Raising a lower bound one operator at a time: one C–C σ and one π bond of silylacetylene

Silylacetylene (C₂H₄Si, SMILES C#C[SiH3], with its heavy atoms numbered from the left). Bond lengths in Å: C1–C2 1.20. We keep 4 electrons in 4 localized RHF/cc-pVDZ orbitals, and freeze the other 26. Filled in the mean field: 1 = σ(C1–C2), 2 = π(C1–C2). Empty: 3 = π*(C1–C2), 4 = σ*(C1–C2).

Let a_p and b_p remove an up and a down electron from orbital p, and E_pq = a_p†a_q + b_p†b_q. Then H = Σ h_pq E_pq + ½ Σ (pq|rs) (E_pq E_rs − δ_qr E_ps) is defined by these rounded integrals, with h_pq = h_qp and (pq|rs) = (qp|rs) = (rs|pq). Any others are set to zero. That can drop small repulsion integrals. With that and the rounding, this H is only a model of the active space. Energies are in millihartree.
h11 = −2766, h22 = −1868, h33 = −1551, h44 = −1102, h14 = 2, h23 = 7
(11|11) = 759, (11|22) = 536, (11|33) = 538, (11|44) = 723, (22|22) = 469, (22|33) = 481, (22|44) = 535, (33|33) = 522, (33|44) = 564, (44|44) = 741
(12|12) = 82, (13|13) = 31, (14|14) = 134, (23|23) = 134, (24|24) = 33, (34|34) = 50
(11|23) = −2, (22|23) = −4, (33|23) = −2, (44|14) = −3, (44|23) = −5
(12|34) = 58, (13|24) = 31, (14|23) = 101

E₀ is the lowest energy of this finite-basis H for N↑ = 2 up and N↓ = 2 down electrons. Write u_p = a_p†a_p and d_p = b_p†b_p for the occupations. ⟨H⟩ is linear in the moments, the expectation values of normal-ordered products, which make up the reduced density matrices (RDMs). As H is real, we can take the state to be real, so that a product and its adjoint have the same moment. We also average every state over exchanging up and down, so that ⟨d1⟩ = ⟨u1⟩ and so on. Minimizing ⟨H⟩ over all values of the moments that meet a chosen set of necessary conditions is a semidefinite program, and gives a lower bound (the variational 2-RDM method, or bootstrap).

The N-representability conditions that we impose are:
- Sum rules: ⟨(N↑ − 2)X⟩ = ⟨(N↓ − 2)X⟩ = 0, where X is 1, a_p†a_q or b_p†b_q.
- Box bounds: a product of occupations has a moment between 0 and 1, and any other moment is within ±0.5.
- ⟨A†A⟩ ≥ 0 for each single operator A that is a product of one or two creators or annihilators.
- The square O†O has ⟨O†O⟩ ≥ 0 for every real combination O of the operators in a chosen basis, so that their moment matrix ⟨A†B⟩ is positive semidefinite. It has a block for each way of changing N↑ and N↓, up to exchanging them: a†a (with b†b and 1), a†b, aa, ba, a†a†, a†b†, a and a†. Complete blocks give the P (pair), Q (hole pair) and G (particle–hole) conditions.

This H is small enough to diagonalize, so we do that first. To make a trial state, we take the main kets of the exact lowest state, and optimize and round their amplitudes. This trial state, which we don't normalize, gives an upper bound. In its kets, pq creates the singlet pair a_p†b_q† + a_q†b_p†, and pp creates a_p†b_p†.
ψ = 500|11 22⟩ − 77|11 33⟩ − 19|22 44⟩ + 10|12 34⟩ − 10|14 23⟩ − 6|11 44⟩ − 6|22 33⟩ + 5|33 44⟩
Its energy is U ≈ −6098.744, and its correlation energy, counted from its first ket, is 39. The orbitals hold 1.99, 1.95, 0.05 and 0.01 electrons. By the gap we mean U minus the lower bound, and by a gain or loss a rise or fall of the lower bound. We also solve with complete blocks beforehand, and use that bound and E₀ to judge our progress and decide when to stop.

We start with the operators that come nearest to annihilating ψ, those whose ⟨A†A⟩ in ψ is under 0.7 times its average over all states with this number and spin:
Block a†a: all but the constant, u1, u2, a3†a1, a3†a2, a4†a1, a4†a2, d1, d2, b3†b1, b3†b2, b4†b1 and b4†b2
Block a†b: all but a3†b1, a3†b2, a4†b1 and a4†b2
Block aa: all but a2a1
Block ba: all but b1a1, b2a1, b1a2 and b2a2
Block a†a†: all but a3†a4†
Block a†b†: all but a3†b3†, a3†b4†, a4†b3† and a4†b4†
Block a: a3, a4
Block a†: a1†, a2†
The bound is then −6802.

At each step we look for single operators or small groups that would rule out the current minimizer, and shortlist them, mainly by cheap estimates that use ψ. We try each candidate by solving again, and keep the one that raises the bound most per operator. Those that we show or work through are picked afterwards: the winner, and a sample that favours large gains and violations. Choices are made before rounding, and ties or very near ties are broken arbitrarily. Gains, losses and computed bounds follow from the rounded gaps, so a very small gain or loss shows as zero. Moments, matrix entries, weights and other diagnostics are each rounded from unrounded values, so they can disagree in the last digits, or show as zero when small. Numbers are computed in floating point unless they are called proved. Proved bounds are rounded outwards, and the windows between them come from the printed numbers, as do percentages. By the minimizer we mean the optimal moments, taken near their analytic centre if they aren't unique.

The dual solution is a certificate: it writes ⟨H⟩ as the bound plus nonnegative terms, such as weighted squares. A term's slack is its value in ψ, so the slacks add up to the gap and show where the bound, or ψ, falls short. In a tight certificate, an operator's square can therefore have a large weight only if the operator nearly annihilates ψ. A certificate's split into squares isn't unique, so squares that we quote in different places can come from different splits.

Step 1. The gap is 703. We try 34 candidates, and show 14.
(a) The minimizer has ⟨a2†a3⟩ = 0.5 (0.00 in ψ; coefficient 28 in ⟨H⟩, counting every term with this moment), ⟨a1†a2†a4a3⟩ = 0.5 (0.02 in ψ; coefficient −280 in ⟨H⟩), ⟨u2⟩ = 1, ⟨u3⟩ = 0, ⟨u4⟩ = 0, ⟨u1u4⟩ = 0, ⟨u2u3⟩ = 0 and ⟨u3a1†a4⟩ = 0. For O = a1†a4 − u3 + 0.7 a3†a2,
⟨O†O⟩ = [⟨u4⟩ − ⟨u1u4⟩] + ⟨u3⟩ + 0.49[⟨u2⟩ − ⟨u2u3⟩] − 2⟨u3a1†a4⟩ − 1.4⟨a1†a2†a4a3⟩ − 1.4⟨a2†a3⟩ = 0.00 + 0.00 + 0.49 + 0.00 − 0.70 − 0.70 = −0.91, against 0.48 in ψ.
Adding a3†a2 would constrain ⟨a1†b2†b3a4⟩, ⟨a1†a2†a4a3⟩ and ⟨a2†b2†b3a3⟩, whose box-bound terms have slack 186 + 135 + 94 = 415. It gains 436.
(b) The minimizer has ⟨a1†b2†b4a3⟩ = −0.5 (−0.02 in ψ; coefficient 124 in ⟨H⟩), ⟨u1⟩ = 1, ⟨u1d2⟩ = 1 and ⟨u3d4⟩ = 0. For O = a1†b2† + 0.4 a3†b4†,
⟨O†O⟩ = [1 − ⟨u1⟩ − ⟨u2⟩ + ⟨u1d2⟩] + 0.16[1 − ⟨u3⟩ − ⟨u4⟩ + ⟨u3d4⟩] + 0.8⟨a1†b2†b4a3⟩ = 0.00 + 0.16 − 0.40 = −0.24, against 0.14 in ψ.
Adding a3†b4† would constrain ⟨a1†b2†b3a4⟩, ⟨a1†b2†b4a3⟩ and ⟨a1†a4⟩, whose box-bound terms have slack 186 + 60 + 1 = 247. It gains 244.
(c) The minimizer has ⟨a1†b1†b3a3⟩ = −0.5 (−0.01 in ψ; coefficient 62 in ⟨H⟩), ⟨u1u3⟩ = 0, ⟨u2u4⟩ = 0 and ⟨a1†a4†a3a2⟩ = 0. For O = a1†a3 + a2†a4 + 0.7 b3†b1,
⟨O†O⟩ = [⟨u3⟩ − ⟨u1u3⟩] + [⟨u4⟩ − ⟨u2u4⟩] + 0.49[⟨u1⟩ − ⟨u1u3⟩] − 2⟨a1†a4†a3a2⟩ + 1.4⟨a1†b1†b3a3⟩ + 1.4⟨a1†b2†b4a3⟩ = 0.00 + 0.00 + 0.49 + 0.00 − 0.70 − 0.70 = −0.91, against 0.44 in ψ.
Adding b3†b1 would constrain ⟨a1†a2†a4a3⟩, ⟨a1†b2†b4a3⟩, ⟨a1†b1†b3a3⟩ and ⟨a1†a4⟩, whose box-bound terms have slack 135 + 60 + 30 + 1 = 226. It gains 221.
Gains from other candidates: a3†a1 → 221; a4†a1 → 367; d2 → 6; b3†b2 → 436; b4†b1 → 367; b4†b2 → 215; b1a2 → 248; a4†b3† → 244; a4†b4† → 160; a3† → 2; a4† → 4.
We keep a3†a2, which moves an electron from π(C1–C2) to π*(C1–C2). To see why b2†b3 and a3†a2 go together, note that b2†b3|11 33⟩ = a3†a2|11 22⟩. These kets have amplitudes −77 and 500 in ψ, so they cancel in b2†b3 + 0.15 a3†a2. Its square averages to 0.0020 in ψ, against 0.025 for b2†b3 alone. The new certificate has a3†a2 in the square of b1†b4 + 0.69 a1†a4 + 0.66 b2†b3 + 0.21 a3†a2 + …, with weight 970, and its cross terms with a3†a2 supply all of the coefficient 404 of ⟨a1†b2†b3a4⟩ in ⟨H⟩.

Step 2. The gap is 267.3. We try 33 candidates, and show 8.
Terms with most slack, taking at most one from each block: 268(0.5 + ⟨a1†b1†b4a4⟩) has 124; 124(0.5 + ⟨a1†b2†b4a3⟩) has 60; 66(0.5 + ⟨a2†b2†b4a4⟩) has 32.
(a) The minimizer has ⟨d2a1†a4⟩ = −0.50 (0.00 in ψ; coefficient 0 in ⟨H⟩), ⟨u2⟩ = 0.98, ⟨u4⟩ = 0.01 and ⟨u1u4⟩ = 0. For O = a1†a4 + 0.4 d2,
⟨O†O⟩ = [⟨u4⟩ − ⟨u1u4⟩] + 0.16⟨u2⟩ + 0.8⟨d2a1†a4⟩ = 0.01 + 0.16 − 0.40 = −0.23, against 0.16 in ψ.
Adding d2 gains 4.0. The new minimizer satisfies this square mainly by moving ⟨d2a1†a4⟩ from −0.50 to 0.00.
(b) The minimizer has ⟨a1†b2†b4a3⟩ = −0.5 (−0.02 in ψ; coefficient 124 in ⟨H⟩), ⟨a1†b1†b4a4⟩ = −0.5 (−0.04 in ψ; coefficient 268 in ⟨H⟩), ⟨u1⟩ = 0.99, ⟨u3⟩ = 0.02, ⟨u1d4⟩ = 0.01, ⟨u2d3⟩ = 0.02 and ⟨a1†b3†b4a2⟩ = 0.00. For O = a1†b4 + a2†b3 − 0.7 a4†b1,
⟨O†O⟩ = [⟨u4⟩ − ⟨u1d4⟩] + [⟨u3⟩ − ⟨u2d3⟩] + 0.49[⟨u1⟩ − ⟨u1d4⟩] − 2⟨a1†b3†b4a2⟩ + 1.4⟨a1†b1†b4a4⟩ + 1.4⟨a1†b2†b4a3⟩ = 0.00 + 0.00 + 0.48 + 0.00 − 0.70 − 0.70 = −0.92, against 0.44 in ψ.
Adding a4†b1 would constrain ⟨a1†b1†b4a4⟩, ⟨a1†b2†b4a3⟩ and ⟨a1†a4⟩, whose box-bound terms have slack 124 + 60 + 4 = 188. It gains 164.0.
(c) The minimizer has ⟨a2†b2†b4a4⟩ = −0.5 (−0.01 in ψ; coefficient 66 in ⟨H⟩), ⟨u2d2⟩ = 0.96 and ⟨u4d4⟩ = 0. For O = b4a4 + 0.4 b2a2,
⟨O†O⟩ = ⟨u4d4⟩ + 0.16⟨u2d2⟩ + 0.8⟨a2†b2†b4a4⟩ = 0.00 + 0.15 − 0.40 = −0.25, against 0.15 in ψ.
Adding b2a2 would constrain ⟨a2†b2†b4a4⟩, whose box-bound term has slack 32. It gains 31.5.
Gains from other candidates: u2 and a4†a1 → 132.6; a4†a1, d2 and b4†b1 → 138.5; b1a1 → 143.6; a3†b3† → 29.9; a4†b4† → 146.1.
We keep a4†b1, which moves an electron from σ(C1–C2) to σ*(C1–C2) and flips its spin. The new certificate has a4†b1 in the square of a1†b4 + 0.46 a2†b3 − 0.19 a4†b1 + …, with weight 701, and its cross terms with a4†b1 supply all of the coefficient 268 of ⟨a1†b1†b4a4⟩ in ⟨H⟩.

Step 3. The gap is 103.3. We try 25 candidates, and show 11.
Slack in each block or other part of the certificate, leaving out any that rounds to zero: box bounds 63, a†a 15, a†b 23, ba 1, a†b† 1.
Terms with most slack: 66(0.5 + ⟨a2†b2†b4a4⟩) has 32; 62(0.5 + ⟨a1†b1†b3a3⟩) has 30; the square of a1†b4 + 0.63 a2†b3 − 0.22 a4†b1 + … with weight 496 has 21.
(a) The minimizer has ⟨a2†b2†b4a4⟩ = −0.5 (−0.01 in ψ; coefficient 66 in ⟨H⟩), ⟨u2⟩ = 0.95, ⟨u4⟩ = 0.01 and ⟨u2u4⟩ = 0.01. For O = b2†b4 + 0.4 a4†a2,
⟨O†O⟩ = [⟨u4⟩ − ⟨u2u4⟩] + 0.16[⟨u2⟩ − ⟨u2u4⟩] + 0.8⟨a2†b2†b4a4⟩ = 0.00 + 0.15 − 0.40 = −0.25, against 0.15 in ψ.
Adding a4†a2 would constrain ⟨a2†b2†b4a4⟩, whose box-bound term has slack 32. It gains 42.3.
(b) The minimizer has ⟨a2†b2†b3a3⟩ = −0.20 (−0.15 in ψ; coefficient 268 in ⟨H⟩) and ⟨a1†b1†b4a4⟩ = −0.11 (−0.04 in ψ; coefficient 268 in ⟨H⟩). For A = a1†a4, B = b2†b3, C = a3†a2 and D = b4†b1,
⟨A†A⟩ = ⟨u4⟩ − ⟨u1u4⟩ = 0.0118
⟨A†B⟩ = ⟨a1†b3†b2a4⟩ = 0.0004, ⟨B†B⟩ = ⟨u3⟩ − ⟨u2u3⟩ = 0.049
⟨A†C⟩ = −⟨a1†a2†a4a3⟩ = −0.030, ⟨B†C⟩ = ⟨a2†b2†b3a3⟩ = −0.200, ⟨C†C⟩ = ⟨u2⟩ − ⟨u2u3⟩ = 0.95
⟨A†D⟩ = ⟨a1†b1†b4a4⟩ = −0.108, ⟨B†D⟩ = −⟨a1†a2†a4a3⟩ = −0.030, ⟨C†D⟩ = ⟨a1†b3†b2a4⟩ = 0.00, ⟨D†D⟩ = ⟨u1⟩ − ⟨u1u4⟩ = 0.99
So O = A + 0.7B + 0.2C + 0.1D has ⟨O†O⟩ = −0.010, against 0.010 in ψ.
Adding b4†b1 gains 5.4.
(c) The minimizer has ⟨u2d4⟩ = 0.01. For O = a2†b4 − 0.4 a4†b2,
⟨O†O⟩ = [⟨u4⟩ − ⟨u2d4⟩] + 0.16[⟨u2⟩ − ⟨u2d4⟩] + 0.8⟨a2†b2†b4a4⟩ = 0.00 + 0.15 − 0.40 = −0.25, against 0.15 in ψ.
Adding a4†b2 would constrain ⟨a2†b2†b4a4⟩, whose box-bound term has slack 32. It gains 37.1.
Gains from other candidates: a3†a1 → 40.5; b3†b1 → 40.5; b4†b2 → 42.3; a3†b1 → 35.1; b1a1 → 26.9; b2a2 → 35.5; a3†b3† → 34.5; a4†b4† → 29.3.
We keep a4†a2, which moves an electron from π(C1–C2) to σ*(C1–C2).

Step 4. The gap is 61.0. We try 18 candidates, and show 9.
Terms with most slack: 62(0.5 + ⟨a1†b1†b3a3⟩) has 30; the square of b1†b4 + 0.71 a1†a4 + 0.66 b2†b3 + 0.23 a3†a2 + … with weight 868 has 12; the square of a1†b4 − 0.12 a4†b1 + 0.06 a2†b3 + … with weight 1097 has 8.
(a) The minimizer has ⟨u3d3⟩ = 0.000 (0.023 in ψ), ⟨u2d2⟩ = 0.94 and ⟨a2†b2†b3a3⟩ = −0.14. For O = b3a3 + 0.1 b2a2,
⟨O†O⟩ = ⟨u3d3⟩ + 0.01⟨u2d2⟩ + 0.2⟨a2†b2†b3a3⟩ = 0.0000 + 0.0094 − 0.0280 = −0.0186, against 0.0030 in ψ.
Adding b2a2 gains 4.8.
(b) The minimizer has ⟨a1†b1†b3a3⟩ = −0.5 (−0.01 in ψ; coefficient 62 in ⟨H⟩). For A = a1†b1† and B = a3†b3†,
⟨A†A⟩ = 1 − 2⟨u1⟩ + ⟨u1d1⟩ = 0
⟨A†B⟩ = ⟨a1†b1†b3a3⟩ = −0.5, ⟨B†B⟩ = 1 − 2⟨u3⟩ + ⟨u3d3⟩ = 0.94
So O = A + 0.4B has ⟨O†O⟩ = −0.25, against 0.15 in ψ.
Adding a3†b3† would constrain ⟨a1†b1†b3a3⟩, whose box-bound term has slack 30. It gains 33.3.
(c) The minimizer has ⟨a1†b1†b3a3⟩ = −0.5 (−0.01 in ψ; coefficient 62 in ⟨H⟩) and ⟨u1d1⟩ = 0.97. For O = b3a3 + 0.4 b1a1,
⟨O†O⟩ = ⟨u3d3⟩ + 0.16⟨u1d1⟩ + 0.8⟨a1†b1†b3a3⟩ = 0.00 + 0.16 − 0.40 = −0.24, against 0.17 in ψ.
Adding b1a1 would constrain ⟨a1†b1†b3a3⟩, whose box-bound term has slack 30. It gains 29.0.
Gains from other candidates: a3†a1 → 31.5; b3†b1 → 29.5; b4†b2 → 1.0; a3†b1 → 31.1; a3†b2 → 6.2; a4†b2 → 2.9.
We keep a3†b3†, which puts a pair into π*(C1–C2). Note that a2†b2†|11 33⟩ = a3†b3†|11 22⟩. These kets have amplitudes −77 and 500 in ψ, so they cancel in a2†b2† + 0.15 a3†b3†. Its square averages to 0.00018 in ψ, against 0.023 for a2†b2† alone. The new certificate has a3†b3† in the square of a2†b2† + 0.72 a1†b1† + 0.17 a3†b3† + …, with weight 258, and its cross terms with a3†b3† supply all of the coefficient 62 of ⟨a1†b1†b3a3⟩ in ⟨H⟩.

Step 5. The gap is 27.69. We try 24 candidates.
The off-diagonal moments that lower the minimizer's energy most, relative to ψ, are ⟨a1†b2†b3a4⟩ = −0.10 (−0.04 in ψ; coefficient 404 in ⟨H⟩), ⟨a1†b1†b4a4⟩ = −0.10 (−0.04 in ψ; coefficient 268 in ⟨H⟩) and ⟨a1†a2†a4a3⟩ = 0.05 (0.02 in ψ; coefficient −280 in ⟨H⟩).
As a check, we then solve for each operator not yet in block a†a, with these gains: the constant → 0.00; u1 → 0.00; u2 → 0.00; a3†a1 → 2.77; a4†a1 → 12.22; d1 → 0.00; d2 → 0.00; b3†b1 → 1.64; b3†b2 → 6.67; b4†b1 → 5.68; b4†b2 → 1.34.
And for each not yet in block a†b: a3†b1 → 0.81; a3†b2 → 3.30; a4†b2 → 2.82.
And for each not yet in block ba: b1a1 → 1.04; b2a1 → 0.00; b1a2 → 0.00; b2a2 → 2.24.
And for each not yet in block a†b†: a3†b4† → 0.39; a4†b3† → 0.39; a4†b4† → 3.00.
The best of these is also the best of our candidates. We keep a4†a1, which moves an electron from σ(C1–C2) to σ*(C1–C2).

If a square averages to −v at the minimizer, forcing it up to zero should raise the bound by about kv²/2, where k is its stiffness. A new operator often gains more than that, since it allows other squares too. One extra solve gives the stiffness of every square: 1/k = gᵀ(∇²Φ)⁻¹g, where g is the gradient of that average with respect to the independent moments, and Φ = −μ Σ log det is the interior-point solver's barrier, summed over the blocks and scalar inequalities, at the central path's point with μ = gap/200. These estimates can be a poor guide, so we leave them out at steps where box bounds account for much of the gap, and out of a step's table, or its set of worked examples, if that has an estimate far above the gap.

Step 6. The gap is 15.47. We try 22 candidates, and show 11.
(a) The minimizer has ⟨a1†a2†a4a3⟩ = 0.07 (0.02 in ψ; coefficient −280 in ⟨H⟩). For A = b1†b4, B = a2†a3, C = b3†b2 and D = a4†a1,
⟨A†A⟩ = ⟨u4⟩ − ⟨u1u4⟩ = 0.0084
⟨A†B⟩ = ⟨a1†b3†b2a4⟩ = 0.0069, ⟨B†B⟩ = ⟨u3⟩ − ⟨u2u3⟩ = 0.026
⟨A†C⟩ = −⟨a1†a2†a4a3⟩ = −0.074, ⟨B†C⟩ = ⟨a2†b2†b3a3⟩ = −0.131, ⟨C†C⟩ = ⟨u2⟩ − ⟨u2u3⟩ = 0.97
⟨A†D⟩ = ⟨a1†b1†b4a4⟩ = −0.067, ⟨B†D⟩ = −⟨a1†a2†a4a3⟩ = −0.074, ⟨C†D⟩ = ⟨a1†b3†b2a4⟩ = 0.01, ⟨D†D⟩ = ⟨u1⟩ − ⟨u1u4⟩ = 0.99
So O = A + 0.7B + 0.2C + 0.1D has ⟨O†O⟩ = −0.010, against 0.010 in ψ.
Adding b3†b2 would give the enlarged matrix the lowest eigenvalue −0.013, whose eigenvector's square has stiffness 150000, which suggests a gain of 13. It gains 8.88.
(b) The minimizer has ⟨a1†a2†a4a3⟩ = 0.07 (0.02 in ψ; coefficient −280 in ⟨H⟩) and ⟨a1†b1†b4a4⟩ = −0.067 (−0.038 in ψ; coefficient 268 in ⟨H⟩). For A = a1†a4, B = a3†a2 and C = b4†b1,
⟨A†A⟩ = ⟨u4⟩ − ⟨u1u4⟩ = 0.0084
⟨A†B⟩ = −⟨a1†a2†a4a3⟩ = −0.074, ⟨B†B⟩ = ⟨u2⟩ − ⟨u2u3⟩ = 0.97
⟨A†C⟩ = ⟨a1†b1†b4a4⟩ = −0.067, ⟨B†C⟩ = ⟨a1†b3†b2a4⟩ = 0.01, ⟨C†C⟩ = ⟨u1⟩ − ⟨u1u4⟩ = 0.99
So O = A + 0.08B + 0.07C has ⟨O†O⟩ = −0.0016, against 0.0061 in ψ.
Adding b4†b1 would give eigenvalue −0.010 and stiffness 120000, so we expect 6.0. It gains 5.42.
Gains from other candidates: a3†a1 → 1.86; a3†a1 and b3†b1 → 6.13; a3†a1 and b4†b2 → 5.69; a3†b2 → 4.25; b1a1 and b2a2 → 2.01; b2a2 → 1.25; a3†b4† and a4†b3† → 1.92; a4†b3† → 0.18; a4†b4† → 1.82.
We keep b3†b2, which moves an electron from π(C1–C2) to π*(C1–C2).

Step 7. The gap is 6.59. We try 22 candidates, and show 9.
(a) The minimizer has ⟨a1†b2†b4a3⟩ = −0.053 (−0.020 in ψ; coefficient 124 in ⟨H⟩) and ⟨a1†b1†b3a3⟩ = −0.037 (−0.012 in ψ; coefficient 62 in ⟨H⟩). For A = b1†b3, B = b2†b4, C = a3†a1 and D = a4†a2,
⟨A†A⟩ = ⟨u3⟩ − ⟨u1u3⟩ = 0.0037
⟨A†B⟩ = −⟨a1†a4†a3a2⟩ = 0.0001, ⟨B†B⟩ = ⟨u4⟩ − ⟨u2u4⟩ = 0.0032
⟨A†C⟩ = ⟨a1†b1†b3a3⟩ = −0.037, ⟨B†C⟩ = ⟨a1†b2†b4a3⟩ = −0.053, ⟨C†C⟩ = ⟨u1⟩ − ⟨u1u3⟩ = 0.97
⟨A†D⟩ = ⟨a1†b2†b4a3⟩ = −0.053, ⟨B†D⟩ = ⟨a2†b2†b4a4⟩ = −0.027, ⟨C†D⟩ = −⟨a1†a4†a3a2⟩ = 0.00, ⟨D†D⟩ = ⟨u2⟩ − ⟨u2u4⟩ = 0.97
So O = A + B + 0.1C + 0.1D has ⟨O†O⟩ = −0.0075, against 0.010 in ψ.
Adding a3†a1 would give eigenvalue −0.0045 and stiffness 95000, so we expect 1.0. It gains 1.92.
(b) The minimizer has ⟨a1†b2†b4a3⟩ = −0.053 (−0.020 in ψ; coefficient 124 in ⟨H⟩) and ⟨a1†b3†b4a2⟩ = −0.0010 (−0.0037 in ψ; coefficient 232 in ⟨H⟩). For A = a2†b3, B = a1†b4 and C = a3†b2,
⟨A†A⟩ = ⟨u3⟩ − ⟨u2d3⟩ = 0.023
⟨A†B⟩ = −⟨a1†b3†b4a2⟩ = 0.0010, ⟨B†B⟩ = ⟨u4⟩ − ⟨u1d4⟩ = 0.004
⟨A†C⟩ = −⟨a2†b2†b3a3⟩ = 0.149, ⟨B†C⟩ = −⟨a1†b2†b4a3⟩ = 0.053, ⟨C†C⟩ = ⟨u2⟩ − ⟨u2d3⟩ = 0.97
So O = A + 0.9B − 0.2C has ⟨O†O⟩ = −0.012, against 0.0036 in ψ.
Adding a3†b2 would give eigenvalue −0.012 and stiffness 25000, so we expect 1.8. It gains 1.78.
Gains from other candidates: b3†b1 and b4†b2 → 2.43; b4†b2 → 0.56; a4†b2 → 0.07; b1a1 and b2a2 → 1.47; b2a2 → 0.62; a3†b4† and a4†b3† → 1.11; a4†b4† → 0.88.
We keep a3†a1, which moves an electron from σ(C1–C2) to π*(C1–C2). Note that b2†b4|12 34⟩ = −a3†a1|11 22⟩. These kets have amplitudes 10 and 500 in ψ, so they cancel in b2†b4 + 0.02 a3†a1. Its square averages to 0.00062 in ψ, against 0.0010 for b2†b4 alone. The new certificate has a3†a1 in the square of b2†b4 + 0.97 b1†b3 + 0.13 b3†b4 + 0.05 a3†a1 + …, with weight 581, and its cross terms with a3†a1 supply 56 of the coefficient 62 of ⟨a1†b1†b3a3⟩ in ⟨H⟩.

Step 8. The gap is 4.67. We try 23 candidates.
Terms with most slack: the square of b1†b4 + 0.34 b2†b3 + 0.25 a2†a3 + 0.09 a3†a2 + … with weight 1798 has 1.3; the square of a1†b3 − 0.4 a3†b4 − 0.08 a2†b1 + 0.04 a2†b4 + … with weight 191 has 0.39.
Off the diagonal, the energy is lowered most by ⟨a1†b2†b4a3⟩ = −0.051 (−0.020 in ψ; coefficient 124 in ⟨H⟩), ⟨a1†b1†b4a4⟩ = −0.052 (−0.038 in ψ; coefficient 268 in ⟨H⟩) and ⟨a1†a2†a4a3⟩ = 0.032 (0.020 in ψ; coefficient −280 in ⟨H⟩).
As a check, we then solve for each operator not yet in block a†a, with these gains: the constant → 0.02; u1 → 0.02; u2 → 0.02; d1 → 0.02; d2 → 0.02; b3†b1 → 0.61; b4†b1 → 0.58; b4†b2 → 0.51.
And for each not yet in block a†b: a3†b1 → 0.00; a3†b2 → 0.82; a4†b2 → 0.27.
And for each not yet in block ba: b1a1 → 0.05; b2a1 → 0.00; b1a2 → 0.00; b2a2 → 0.37.
And for each not yet in block a†b†: a3†b4† → 0.02; a4†b3† → 0.02; a4†b4† → 0.05.
The best of these is also the best of our candidates. We keep a3†b2, which moves an electron from π(C1–C2) to π*(C1–C2) and flips its spin. Note that a2†b3|11 33⟩ = −a3†b2|11 22⟩. These kets have amplitudes −77 and 500 in ψ, so they cancel in a2†b3 − 0.15 a3†b2. Its square averages to 0.00043 in ψ, against 0.024 for a2†b3 alone. The new certificate has a3†b2 in the square of a2†b3 + 0.96 a1†b4 − 0.18 a3†b2 − 0.07 a4†b1 + …, with weight 84, and its cross terms with a3†b2 supply 29 of the coefficient 124 of ⟨a1†b2†b4a3⟩ in ⟨H⟩.

Step 9. The gap is 3.85. We try 22 candidates, and show 8.
Slack by part: a†a 2.76, a†b 0.49, aa 0.08, ba 0.06, a†a† 0.08, a†b† 0.38.
(a) The minimizer has ⟨a2†b2†b4a4⟩ = −0.033 (−0.012 in ψ; coefficient 66 in ⟨H⟩) and ⟨a1†b1†b4a4⟩ = −0.051 (−0.038 in ψ; coefficient 268 in ⟨H⟩). For A = a1†b1†, B = a2†b2†, C = a3†b3† and D = a4†b4†,
⟨A†A⟩ = 1 − 2⟨u1⟩ + ⟨u1d1⟩ = 0.0015
⟨A†B⟩ = ⟨a1†b1†b2a2⟩ = 0.0015, ⟨B†B⟩ = 1 − 2⟨u2⟩ + ⟨u2d2⟩ = 0.0248
⟨A†C⟩ = ⟨a1†b1†b3a3⟩ = −0.015, ⟨B†C⟩ = ⟨a2†b2†b3a3⟩ = −0.153, ⟨C†C⟩ = 1 − 2⟨u3⟩ + ⟨u3d3⟩ = 0.97
⟨A†D⟩ = ⟨a1†b1†b4a4⟩ = −0.051, ⟨B†D⟩ = ⟨a2†b2†b4a4⟩ = −0.033, ⟨C†D⟩ = ⟨a3†b3†b4a4⟩ = 0.00, ⟨D†D⟩ = 1 − 2⟨u4⟩ + ⟨u4d4⟩ = 0.99
So O = A + 0.8B + 0.15C + 0.1D has ⟨O†O⟩ = −0.0052, against 0.0029 in ψ.
Adding a4†b4† would give eigenvalue −0.0034 and stiffness 190000, so we expect 1.1. It gains 0.74.
(b) The minimizer has ⟨a2†b2†b4a4⟩ = −0.033 (−0.012 in ψ; coefficient 66 in ⟨H⟩), ⟨a3†b3†b4a4⟩ = −0.0012 (0.0022 in ψ; coefficient 100 in ⟨H⟩), ⟨u3d3⟩ = 0.0212 (0.0233 in ψ), ⟨u2d2⟩ = 0.97, ⟨u4d4⟩ = 0.002 and ⟨a2†b2†b3a3⟩ = −0.153. For O = b3a3 + 0.8 b4a4 + 0.2 b2a2,
⟨O†O⟩ = ⟨u3d3⟩ + 0.64⟨u4d4⟩ + 0.04⟨u2d2⟩ + 1.6⟨a3†b3†b4a4⟩ + 0.4⟨a2†b2†b3a3⟩ + 0.32⟨a2†b2†b4a4⟩ = 0.0212 + 0.0013 + 0.0388 − 0.0019 − 0.0612 − 0.0106 = −0.0124, against 0.0031 in ψ.
Adding b2a2 would give eigenvalue −0.0076 and stiffness 33000, so we expect 1.0. It gains 0.80.
Gains from other candidates: u1, u2 and d1 → 0.51; b4†b1 → 0.63; b4†b2 → 0.29; a3†b1 → 0.08; a3†b1 and a4†b2 → 0.85; a4†b2 → 0.39.
We keep b2a2, which takes a pair from π(C1–C2). Note that b3a3|11 33⟩ = b2a2|11 22⟩. These kets have amplitudes −77 and 500 in ψ, so they cancel in b3a3 + 0.15 b2a2. Its square averages to 0.00018 in ψ, against 0.023 for b3a3 alone. The new certificate has b2a2 in the square of b3a3 + 0.72 b4a4 + 0.17 b2a2 + …, with weight 115, and its cross terms with b2a2 supply 27 of the coefficient 66 of ⟨a2†b2†b4a4⟩ in ⟨H⟩.

Step 10. The gap is 3.05. We try 21 candidates, and show 6.
Terms with most slack: the square of b1†b4 + 0.32 b2†b3 + 0.22 a2†a3 + 0.09 a3†a2 + … with weight 1826 has 1.0; the square of a2†b2† + 0.96 a1†b1† + 0.16 a3†b3† + … with weight 98 has 0.23.
Off the diagonal, the energy is lowered most by ⟨a1†b1†b4a4⟩ = −0.048 (−0.038 in ψ; coefficient 268 in ⟨H⟩), ⟨a1†a2†a4a3⟩ = 0.028 (0.020 in ψ; coefficient −280 in ⟨H⟩) and ⟨a1†b2†b4a3⟩ = −0.027 (−0.020 in ψ; coefficient 124 in ⟨H⟩).
add | lowest eigenvector of the enlarged matrix | eigenvalue −v | eigenvector's square in ψ | k | kv²/2 | gain
1 | 0.6 b2†b3 + 0.6 a2†a3 − 0.5 a1†a4 − 0.009 + … | −0.000077 | 0.00058 | 1200000 | <0.01 | 0.01
b4†b1 | 0.6 a2†a3 + 0.6 b2†b3 + 0.4 a1†a4 + 0.06 b4†b1 + … | −0.0015 | 0.00040 | 830000 | 0.93 | 0.84
a4†b2 | a1†b3 + 0.05 a2†b4 − 0.04 a4†b2 + … | −0.0013 | 0.00026 | 150000 | 0.13 | 0.06
b1a1 | 0.8 b4a4 + 0.6 b3a3 + 0.1 b2a2 + 0.05 b1a1 + … | −0.0018 | 0.00007 | 260000 | 0.42 | 0.25
a4†b3† | 0.8 a1†b2† − 0.6 a2†b1† + 0.03 a1†b3† + 0.019 a4†b3† + … | −0.00018 | 0.00013 | 150000 | <0.01 | 0.00
a4†b4† | 0.8 a1†b1† + 0.5 a2†b2† + 0.09 a3†b3† + 0.05 a4†b4† + … | −0.0022 | 0.00011 | 300000 | 0.73 | 0.43
We keep b4†b1, which moves an electron from σ(C1–C2) to σ*(C1–C2).

In tables, O combines the new operators, and perhaps some already in the basis, so that its square has a negative average at the minimizer.

Steps 11 and 12, showing only what we keep:
step | gap | add | O | ⟨O†O⟩ | in ψ | gain
11 | 2.211 | a4†b4† | a1†b1† + 0.05 a4†b4† | −0.0015 | 0.00029 | 0.649
12 | 1.562 | b1a1 | b4a4 + 0.04 b1a1 | −0.0017 | 0.00016 | 0.463

With 12 operators added, the bound is −6099.843 and the gap is 1.099. We stop here, because little is left to gain in this way.

To judge what completing one block would gain, we can add up kv²/2 over the negative eigenvectors that it would have at the last minimizer:
block | lowest eigenvalue | Σ kv²/2 | gain
a†a | −0.0015 | 0.14 | 0.184
a†b | −0.00052 | 0.022 | 0.026
aa | 0 | 0 | 0.000
ba | −0.00036 | 0.025 | 0.018
a†a† | 0 | 0 | 0.000
a†b† | −0.00036 | 0.027 | 0.018
Completing every block, which gives all of P, Q and G, would leave a gap of 0.893. Adding the T1 and T2 conditions as well, ⟨O†O + OO†⟩ ≥ 0 for every cubic O, would leave 0.024.

To see which of the first 11 choices still matter, we take each out of the final basis in turn:
operators | gain when added | loss if removed now
a3†a2 | 436 | 4.04
a4†b1 | 164.0 | 0.995
a4†a2 | 42.3 | 0.290
a3†b3† | 33.3 | 1.016
a4†a1 | 12.22 | 1.122
b3†b2 | 8.88 | 4.04
a3†a1 | 1.92 | 0.177
a3†b2 | 0.82 | 2.37
b2a2 | 0.80 | 0.804
b4†b1 | 0.84 | 1.122
a4†b4† | 0.649 | 0.640

A cheaper search takes the candidate with the highest score per operator at each step, without trying the others. Let −v be the lowest eigenvalue that the candidate's block would have at the minimizer, and s the average in ψ of that eigenvector's square. From the same start, each score picks up to 12 operators, and stops sooner if it finds no candidate that fits. These are its picks, and the gap after each:
By the violation v: a3†a1 → 482; a4†a1 → 198.8; b2a2 → 112.3; a3†a2 → 17.27; b3†b2 → 6.67; a3†b3† → 5.93; a3†b2 → 5.01; a4†b1 → 3.70; a4†b4† → 2.816; b4†b1 → 1.824; b1a1 → 1.389; a4†b2 → 1.330.
By the relative violation v/(v + s): a3†a2 → 267.3; a4†b1 → 103.3; a2a1 → 102.2; a3†b3† → 67.7; b2a2 → 34.7; a4†b4† → 31.7; b1a1 → 30.3; a3†b2 → 17.71; a4†b2 → 16.24; b3†b2 → 10.03; a4†a1 → 2.538; b4†b1 → 1.567.
By their product v²/(v + s): a3†a1 → 482; a3†a2 → 178.4; a4†b4† → 34.6; b2a2 → 30.9; a4†a1 → 15.85; b3†b2 → 6.42; a3†b3† → 5.13; a3†b2 and a4†b1 → 2.816; b1a1 → 2.418; b4†b1 → 1.389; a4†b2 → 1.330.
The search above left 1.099 after 12 operators.

The sum-of-squares certificate for the conditions that we chose, rounded to rational numbers and verified in exact arithmetic, proves E₀ ≥ −6099.843. These are some of its main squares:
weight | operator | slack
853 | b1†b4 + 0.67 a1†a4 + 0.23 b2†b3 + 0.11 a2†a3 + … | 0.07
469 | a1†a4 + 0.28 a2†a3 + 0.09 b3†b2 − 0.07 b2†b3 + … | 0.04
389 | a1†b1† + 0.3 a2†b2† + 0.05 a3†b3† + 0.04 a4†b4† + … | 0.04
243 | b1†b2 + 0.74 a1†a2 + 0.41 b4†b3 + 0.39 a4†a3 + … | 0.15
228 | a1†b4 + 0.77 a2†b3 − 0.15 a3†b2 − 0.06 a4†b1 + … | 0.03
197 | a2†a3 + b2†b3 + 0.16 a3†a2 + 0.16 b3†b2 + … | 0.14
Since b1†b4 takes an electron from the nearly empty σ*(C1–C2), it nearly annihilates ψ, and its square averages to only 0.0034 there.

With the trial state, we have proved −6099.843 ≤ E₀ ≤ −6098.744, a window of 1.099, or 2.8% of ψ's correlation energy. Our earlier diagonalization gave E₀ ≈ −6098.768, so the lower bound is off by 1.075 and the upper by 0.024.